The anatomy of a DQG certificate for the formylperoxy radical (OOCHO), (7e, 5o)

The model geometry is planar Cs, with these bond lengths in Å: O1–O2 1.30; C–O2 1.40; C–O3 1.18; C–H 1.10. Angles: O3–C–O2 125°, O1–O2–C 114°, H–C–O2 106°. Dihedral: O3–C–O2–O1 0°. H is the Coulomb Hamiltonian of 7 electrons in the 5 natural orbitals of a ²A″ CASSCF/cc-pVDZ solution, with 12 inner orbitals (12 a′) kept full. This finite model is defined by its integrals in double precision, and its lower bounds say nothing about the continuum.

Orbitals (Cs labels; main atomic weights):
1 (a″): π(O1–O2, C–O2); O2 2p 85%, O1 2p 10%
2 (a′): nonbonding; O3 2s 40%, O3 2p 38%
3 (a″): π(C–O3); O3 2p 65%, C 2p 33%
4 (a″): O1 2pπ
5 (a″): π*(C–O3); C 2p 59%, O3 2p 33%

The determinant Φ with occupations |22210⟩ and unpaired spins up lies at −262.9196 hartree. E is H's lowest doublet eigenvalue, in millihartree (mEh) from there, and −E will be called the correlation energy. Which spin and symmetry blocks of the D, Q and G conditions carry the lower bound, and which squares hold its slack?

Energy bounds are rounded outwards (lower ones down, upper ones up). The gaps and percentages that follow come from the printed numbers, except the channels' shares in Φ and Ψ, which are rounded to add up to 100%.

⟨H⟩ is linear in the one- and two-electron density matrices (the moments), so its minimum under conditions that every state obeys is a lower bound, here certified in interval arithmetic. The minimizing moments are called the optimum. With annihilators a, occupations n = a†a and their total N, ⟨B†B⟩ ≥ 0 for any linear combination B of monomials aa (D), a†a† (Q) or a†a (G). For aaa (T1) or a†aa (T2), the three-electron terms cancel in ⟨B†B + BB†⟩ ≥ 0. T2′ is ⟨B†B + CC†⟩ ≥ 0, where C is of type a†aa and B adds single annihilators to it. The moments are averaged over the doublet (Φ's and Ψ's below, too), and obey the sum rules ⟨S²⟩ = 3/4 and ⟨X(N − 7)⟩ = 0 for X = 1 or a†a. So the 7 electrons form 15/2 singlet and 27/2 triplet pairs, and the 3 holes 3/2 and 3/2. The singlet operators are P(p,q) = (a_p↑a_q↓ + a_q↑a_p↓)/√2, P(p,p) = a_p↑a_p↓ and C(p,q) = (a†_p↑a_q↑ + a†_p↓a_q↓)/√2, and the triplets are represented by R(p,q) = a_p↑a_q↑ and M(p,q) = a†_p↑a_q↓. Each condition thus splits into a singlet and a triplet channel, which are matrices with a row for each operator.

Full CI (24 ²A″ functions) gives a state Ψ with the leading weights |22210⟩ 0.967, |22012⟩ 0.030, |20212⟩ 0.0011, |22021⟩ 0.00076, |02221⟩ 0.00024, |22102⟩ 0.00024 and occupations 1.999, 1.998, 1.938, 1.001, 0.065. Ψ proves E ≤ −35.0558 and is numerically exact, so a lower bound's gap to that is its own slack. DQG gives E ≥ −35.652 in 0.03 s, a gap of 0.5962 mEh, or 1.7% of the correlation energy.

The multipliers found write H − L = Σ w B†B, with L the bound and w ≥ 0 in mEh, up to the sum rules and the spin average. So in Φ the squares add up to −L = 35.652 mEh. These are the largest, with the leading terms of each normalized B (all such details are uncertified).
block | terms of B that annihilate Φ | its other terms | w | ⟨B†B⟩ in Φ | product
G singlet A′ | 0.55 C(3,5) − 0.27 C(5,5) − 0.24 C(1,5) + … | 0.61 C(4,4) − 0.27 C(3,3) − 0.22 C(2,2) + 0.18 C(1,1) + 0.10 C(5,3) + … | 691 | 0.010 | 6.91
G triplet A′ | 0.62 M(1,5) + 0.49 M(3,5) + 0.46 M(2,2) + … | −0.09 M(5,3) − 0.02 M(4,3) + … | 636 | 0.0082 | 5.22
G triplet A′ | 0.87 M(2,2) − 0.41 M(3,5) − 0.22 M(1,5) + … | 0.07 M(5,3) + 0.01 M(4,3) + … | 842 | 0.0055 | 4.63
G singlet A′ | 0.71 C(3,5) − 0.26 C(1,5) + 0.23 C(1,3) + … | −0.48 C(4,4) + 0.19 C(3,3) + 0.13 C(5,3) + 0.10 C(2,2) + … | 272 | 0.016 | 4.35
That is 59% of the sum.

In Ψ they add up to the gap, and the bound would be exact if every B annihilated Ψ. These are the largest there.
block | terms of B that annihilate Φ | its other terms | w | ⟨B†B⟩ in Ψ | product
G triplet A′ | 0.53 M(3,5) + 0.47 M(1,3) − 0.46 M(5,5) + … | −0.09 M(5,3) + 0.02 M(5,4) + … | 370 | 0.00029 | 0.107
G singlet A′ | 0.55 C(3,5) − 0.27 C(5,5) − 0.24 C(1,5) + … | 0.61 C(4,4) − 0.27 C(3,3) − 0.22 C(2,2) + 0.18 C(1,1) + 0.10 C(5,3) + … | 691 | 0.00015 | 0.104
D singlet A′ | 0.97 P(5,5) + … | 0.17 P(3,3) + 0.03 P(2,2) + 0.03 P(1,4) + … | 88.9 | 0.00054 | 0.0480
G triplet A′ | 0.62 M(1,5) + 0.49 M(3,5) + 0.46 M(2,2) + … | −0.09 M(5,3) − 0.02 M(4,3) + … | 636 | 0.000073 | 0.0464
That is 51% of the sum.

Each channel's share of those two sums, over all its squares before rounding, and the bound without it:
channel | rows | in Φ | in Ψ | E ≥ without it | factor on the gap
D singlet | 15 | 8% | 8% | −35.824 | ×1.29
D triplet | 10 | < 1% | < 1% | −35.652 | ×1.00
Q singlet | 15 | 19% | 20% | −51.69 | ×27.9
Q triplet | 10 | < 1% | 11% | −35.802 | ×1.25
G singlet | 25 | 33% | 25% | −38.06 | ×5.04
G triplet | 25 | 40% | 36% | −36.505 | ×2.43

Without the Q singlet, the optimum violates Q, for example on orbitals 1 [π(O1–O2, C–O2)] and 4 [O1 2pπ]. Take B₁ = a†₁↑a†₁↓ and B₂ = a†₄↑a†₄↓.
rounded mean of | Ψ | optimum
B₁†B₁ = (1−n₁↑)(1−n₁↓) = 1 − n₁↑ − n₁↓ + n₁↑n₁↓ | 0.000 | −0.011
B₂†B₂ = (1−n₄↑)(1−n₄↓) = 1 − n₄↑ − n₄↓ + n₄↑n₄↓ | 0.000 | −0.019
B₁†B₂ = a₁↓a₁↑a†₄↑a†₄↓ = a†₄↑a†₄↓a₁↓a₁↑ | 0.000 | −0.082
The last column's −0.019 for B₂ is already impossible, and the cross term makes it worse. For B = B₁ + B₂, ⟨B†B⟩ = −0.011 − 0.019 − 2×0.082 = −0.194, against 0.000 in Ψ.

Without the G singlet, the optimum violates G, for example on orbitals 1 [π(O1–O2, C–O2)], 3 [π(C–O3)], 4 [O1 2pπ] and 5 [π*(C–O3)]. Take B₁ = a†₅↑a₃↑, B₂ = a†₃↓a₅↓ and B₃ = a†₁↑a₄↑.
rounded mean of | Ψ | optimum
B₁†B₁ = n₃↑(1−n₅↑) = n₃↑ − n₃↑n₅↑ | 0.967 | 0.963
B₂†B₂ = (1−n₃↓)n₅↓ = n₅↓ − n₃↓n₅↓ | 0.031 | 0.033
B₃†B₃ = (1−n₁↑)n₄↑ = n₄↑ − n₁↑n₄↑ | 0.000 | 0.004
B₁†B₂ = a†₃↑a₅↑a†₃↓a₅↓ = a†₃↑a†₃↓a₅↓a₅↑ | −0.171 | −0.175
B₁†B₃ = a†₃↑a₅↑a†₁↑a₄↑ = a†₁↑a†₃↑a₅↑a₄↑ | −0.005 | −0.039
B₂†B₃ = a†₅↓a₃↓a†₁↑a₄↑ = −a†₁↑a†₅↓a₄↑a₃↓ | 0.001 | −0.001
For B = B₁ + 4B₂ + 4B₃, the last column gives ⟨B†B⟩ = 0.963 + 16×0.033 + 16×0.004 − 8×0.175 − 8×0.039 − 32×0.001 = −0.189, against 0.087 in Ψ.

Without the G triplet, the optimum violates G, for example on orbital 5 [π*(C–O3)]. For B = a†₅↑a₅↓, B†B = (1−n₅↑)n₅↓ = n₅↓ − n₅↑n₅↓ has the mean 0.001 in Ψ, but −0.003 in that optimum.

Without the D singlet, the optimum violates D, for example on orbitals 4 [O1 2pπ] and 5 [π*(C–O3)]. Take B₁ = a₅↓a₅↑ and B₂ = a₄↓a₄↑.
rounded mean of | Ψ | optimum
B₁†B₁ = n₅↑n₅↓ | 0.032 | 0.032
B₂†B₂ = n₄↑n₄↓ | 0.001 | 0.002
B₁†B₂ = a†₅↑a†₅↓a₄↓a₄↑ | 0.000 | −0.019
In the last column the cross term's size exceeds the Cauchy–Schwarz limit √(0.032×0.002) = 0.008. For B = B₁ + 2B₂, ⟨B†B⟩ = 0.032 + 4×0.002 − 4×0.019 = −0.036, against 0.036 in Ψ.

Without the Q triplet, the optimum violates Q, for example on orbitals 1 [π(O1–O2, C–O2)] and 4 [O1 2pπ]. For B = a†₁↑a†₄↑, B†B = (1−n₁↑)(1−n₄↑) = 1 − n₁↑ − n₄↑ + n₁↑n₄↑ has the mean 0.0001 in Ψ, but −0.0006 in that optimum.

Dropping a single symmetry block of G gives these lower bounds, and factors on the gap.
symmetry | rows | singlet | triplet
A′ | 17 | −38.06 (×5.04) | −36.489 (×2.40)
A″ | 8 | −35.653 (×1.00) | −35.656 (×1.01)

Adding three-index channels to DQG, one at a time:
added | rows | E ≥ | gap closed | seconds
T1 doublet | 40 | −35.337 | 53% | 0.06
T1 quartet | 10 | −35.652 | 0% | 0.05
T2′ doublet | 130 | −35.0561 | 99.9% | 0.1
T2′ quartet | 50 | −35.309 | 58% | 0.04
all four | 230 | −35.0561 | 99.9% | 0.2